Casimir bounds for Mn₆Cu₄ as a 10-site fragment of the face-centred cubic lattice

Sites 1, 2, 3, 8, 9, 10 are Mn²⁺ (s = 5/2); sites 4, 5, 6, 7 are Cu²⁺ (s = 1/2). H = Σ J Sᵢ·Sⱼ over 15 bonds (model values, cm⁻¹):
J = 20 on 4–6, 4–7, 5–7
J = 10 on 1–4, 2–4, 3–4, 3–5, 3–7, 4–8, 6–8, 7–8, 7–9, 7–10
J = 3 on 1–2, 9–10
Bound E₀, the lowest of its 746,496 energies, by splitting H into solvable pieces.

Bounds are rounded outwards (lower ones down, upper ones up). Gaps, the slack and its shares come from the printed numbers.

If H is a sum of pieces, E₀ is at least the sum of their lowest eigenvalues. S(A) sums the spins on the sites A, so S(A)² = Σ s(s+1) + 2Σ Sᵢ·Sⱼ. Two such spins of sizes a and b, coupled to c (written a ⊗ b → c), have S(A)·S(B) = [c(c+1) − a(a+1) − b(b+1)]/2. Images are under the 8 symmetries generated by (9 10), (1 2) and (1 9)(2 10)(3 8)(4 7)(5 6).

Minimizing each bond, E₀ ≥ −2×3×(5/2)×(5/2 + 1) − 10×10×(1/2)×(5/2 + 1) − 3×20×(1/2)×(1/2 + 1) = −272.5. That would need S₄·S(1,2,3,6,7,8) = −4×1.75 − 2×0.75 = −8.5, below its minimum −6.

A star is a site with some of its neighbours. A linear program shares the couplings among stars:
  10 S₄·S(1,2,3,6,7,8) ≥ −10×(1/2)×(11 + 1) = −60; likewise S₇·S(3,4,5,8,9,10)
  10 S₅·S(3,7) ≥ −10×(1/2)×(3 + 1) = −20; likewise S₆·S(4,8)
  3 S₁·S₂ ≥ −3×(5/2)×(5/2 + 1) = −26.25; likewise S₉·S₁₀
Pairs in several pieces get their full J: 2×10 = 20 on 4–6, 4–7 (and pairs equivalent by symmetry). So E₀ ≥ −2×60 − 2×20 − 2×26.25 = −212.5. No weights do better: ⟨Sᵢ·Sⱼ⟩ = −8.75 on 1–2, 9–10; −1.25 on 1–4, 2–4, 3–4, 3–5, 3–7, 4–8, 6–8, 7–8, 7–9, 7–10; −0.75 on 4–6, 5–7; −0.25 on 4–7 obeys all such inequalities at this energy. But it makes S(1,2,4)² = 18.25 + 2×(−8.75 − 2×1.25) = −4.25, below its minimum 0.75.

Adding triangles:
  7 S₄·S(1,2,3,6,7) ≥ −7×(1/2)×(17/2 + 1) = −33.25; likewise S₇·S(4,5,8,9,10)
  3 S₄·S(3,6,7) ≥ −3×(1/2)×(7/2 + 1) = −6.75; likewise S₇·S(4,5,8)
  1.5 S(1,2,4)² ≥ 1.5×(1/2)×(3/2) = 1.125; likewise S(7,9,10)²
  5 S(3,5,7)² ≥ 5×(3/2)×(5/2) = 18.75; likewise S(4,6,8)²
Pairs in several pieces get their full J: 7 + 3 = 10 on 1–4, 3–4; 10 + 7 + 3 = 20 on 4–6; 2×7 + 2×3 = 20 on 4–7 (and pairs equivalent by symmetry). Subtract the squares' s(s+1) terms, 23×0.75 + 16×8.75 = 157.25. So E₀ ≥ −2×33.25 − 2×6.75 + 2×1.125 + 2×18.75 − 157.25 = −197.5. Bicliques such as S(3,7)·S(4,5) gain nothing.

S(A)², S(B)² and S(A)·S(B) commute, so mixed pieces are solvable too, bonded or not:
  1.65 S₄·S(1,2,3,8) + 0.075 S(1,2,3,8)² is least at 1/2 ⊗ 5 → 9/2: 1.65×(−3) + 0.075×30 = −2.7 [2 images]
  3.35 S(3,8)·S(4,7) − 0.15 S(3,8)² + 10 S(4,7)² is least at 5 ⊗ 1 → 4: 3.35×(−6) − 0.15×30 + 10×2 = −4.6
  5 S₄·S(1,2,3) + 0.3 S(1,2,3)² is least at 1/2 ⊗ 7/2 → 3: 5×(−2.25) + 0.3×15.75 = −6.525 [2 images]
  −0.75 S₃·S(1,2) + 0.475 S(1,2)² is least at 5/2 ⊗ 1 → 7/2: −0.75×2.5 + 0.475×2 = −0.925 [2 images]
  4 S₃·S(5,7) + 7 S(5,7)² is least at 5/2 ⊗ 1 → 3/2: 4×(−3.5) + 7×2 = 0 [2 images]
  −0.15 S₃·S(9,10) + 0.1 S(9,10)² is least at 5/2 ⊗ 1 → 7/2: −0.15×2.5 + 0.1×2 = −0.175 [2 images]
  3.35 S₄·S(1,2) + 0.55 S(1,2)² is least at 1/2 ⊗ 1 → 1/2: 3.35×(−1) + 0.55×2 = −2.25 [2 images]
  6 S₅·S(3,7) + 0.5 S(3,7)² is least at 1/2 ⊗ 3 → 5/2: 6×(−2) + 0.5×12 = −6 [2 images]
Pairs in several pieces get their full J: 1.1 + 0.95 + 0.6 + 0.2 + 0.15 = 3 on 1–2; 0.6 + 0.15 − 0.75 = 0 on 1–3; 5 + 3.35 + 1.65 = 10 on 1–4, 3–4; 0.15 − 0.15 = 0 on 1–8; 6 + 4 = 10 on 3–5; 4 + 3.35 + 1.65 + 1 = 10 on 3–7; 2×0.15 − 0.3 = 0 on 3–8; 14 + 6 = 20 on 4–6 (and pairs equivalent by symmetry). Subtract the squares' s(s+1) terms, 49×0.75 + 7.6×8.75 = 103.25. So E₀ ≥ −2×2.7 − 4.6 − 2×6.525 − 2×0.925 − 2×0.175 − 2×2.25 − 2×6 − 103.25 = −145.

Any state's mean energy bounds E₀ from above. A collinear state with 2, 4, 5, 6, 7, 9 down frustrates 2–4, 4–6, 4–7, 5–7, 7–9 and gives −2×18.75 − 8×12.5 + 3×5 + 2×12.5 = −97.5. In a coupled state Sᵢ acts as gᵢS(A) (projection theorem), with g = 1 at first. Joining A to B adds the energy K times the product S(A)·S(B), where K = Σ J gᵢgⱼ over the bonds between them:
  S₆ with S₈, 1/2 ⊗ 5/2 → 2: product (6 − 0.75 − 8.75)/2 = −1.75, K = 10, energy −17.5; g scales by (0.75 − 1.75)/6 = −1/6 and 7/6.
  S₃ with S₅, 5/2 ⊗ 1/2 → 2: product (6 − 8.75 − 0.75)/2 = −1.75, K = 10, energy −17.5; g scales by (8.75 − 1.75)/6 = 7/6 and −1/6.
  S₁ with S₂, 5/2 ⊗ 5/2 → 1: product (2 − 8.75 − 8.75)/2 = −7.75, K = 3, energy −23.25; g scales by 1/2 and 1/2.
  S₉ with S₁₀, 5/2 ⊗ 5/2 → 1: product (2 − 8.75 − 8.75)/2 = −7.75, K = 3, energy −23.25; g scales by 1/2 and 1/2.
  S(6,8) with S(9,10), 2 ⊗ 1 → 3: product (12 − 6 − 2)/2 = 2, K = 0, energy 0; g scales by (6 + 2)/12 = 2/3 and 1/3.
  S(3,5) with S(6,8,9,10), 2 ⊗ 3 → 5: product (30 − 6 − 12)/2 = 6, K = 0, energy 0; g scales by (6 + 6)/30 = 2/5 and 3/5.
  S(3,5,6,8,9,10) with S₇, 5 ⊗ 1/2 → 9/2: product (24.75 − 30 − 0.75)/2 = −3, K = 2×10×(7/15) + 20×(−1/15) + 2×10×(1/10) = 10, energy −30; g scales by (30 − 3)/24.75 = 12/11 and −1/11.
  S(1,2) with S(3,5…10), 1 ⊗ 9/2 → 11/2: product (35.75 − 2 − 24.75)/2 = 4.5, K = 0, energy 0; g scales by (2 + 4.5)/35.75 = 2/11 and 9/11.
  S(1,2,3,5…10) with S₄, 11/2 ⊗ 1/2 → 5: product (30 − 35.75 − 0.75)/2 = −3.25, K = 2×10×(1/11) + 2×10×(252/605) + 20×(−36/605) + 20×(−9/121) = 904/121, energy −2938/121.
So E₀ ≤ −2×17.5 − 2×23.25 − 30 − 2938/121 < −135.78, with S = 5.

method | certified E₀ | relative gap to −137.35
15 bonds | ≥ −272.50 | 98.4%
+ 128 stars | ≥ −212.50 | 55%
+ 6 triangles | ≥ −197.50 | 44%
+ 3 bicliques | ≥ −197.50 | 44%
15 pieces as above | ≥ −145.00 | 5.6%
best mixed pieces found (0.8 s) | ≥ −141.06 | 2.7%
SDP, ⟨O†O⟩ ≥ 0 for O linear in the spins (17 moments, <0.1 s) | ≥ −193.33 | 41%
SDP, O quadratic (232 moments, 0.2 s) | ≥ −137.85 | 0.36%
collinear | ≤ −97.50 | 29%
coupled | ≤ −135.78 | 1.1%
matrix-product state (12 multiplets kept, S = 5, 2 s) | ≤ −137.35 | 0

Uncertified ⟨Sᵢ·Sⱼ⟩, averaged over images, in the matrix-product state (coupled state in brackets): −7.75 (−7.75) on 1–2, −0.32 (−0.30) on 1–4, −1.48 (−1.38) on 3–4, −1.74 (−1.75) on 3–5, −1.20 (−1.38) on 3–7, 0.15 (0.20) on 4–6, 0.20 (0.24) on 4–7. The last split's slack, −137.35 + 145 = 7.65, divides among its pieces by how far their means in that state (from unrounded correlations) exceed their minima:
piece | mean | minimum | share with images
3.35 S₄·S(1,2) + 0.55 S(1,2)² | −1.04 | −2.25 | 32%
4 S₃·S(5,7) + 7 S(5,7)² | 0.91 | 0 | 24%
3.35 S(3,8)·S(4,7) − 0.15 S(3,8)² + 10 S(4,7)² | −3.1 | −4.6 | 20%
5 S₄·S(1,2,3) + 0.3 S(1,2,3)² | −5.95 | −6.525 | 15%
1.65 S₄·S(1,2,3,8) + 0.075 S(1,2,3,8)² | −2.54 | −2.7 | 4%
−0.75 S₃·S(1,2) + 0.475 S(1,2)² | −0.80 | −0.925 | 3%
−0.15 S₃·S(9,10) + 0.1 S(9,10)² | −0.124 | −0.175 | 1%
6 S₅·S(3,7) + 0.5 S(3,7)² | −5.952 | −6 | 1%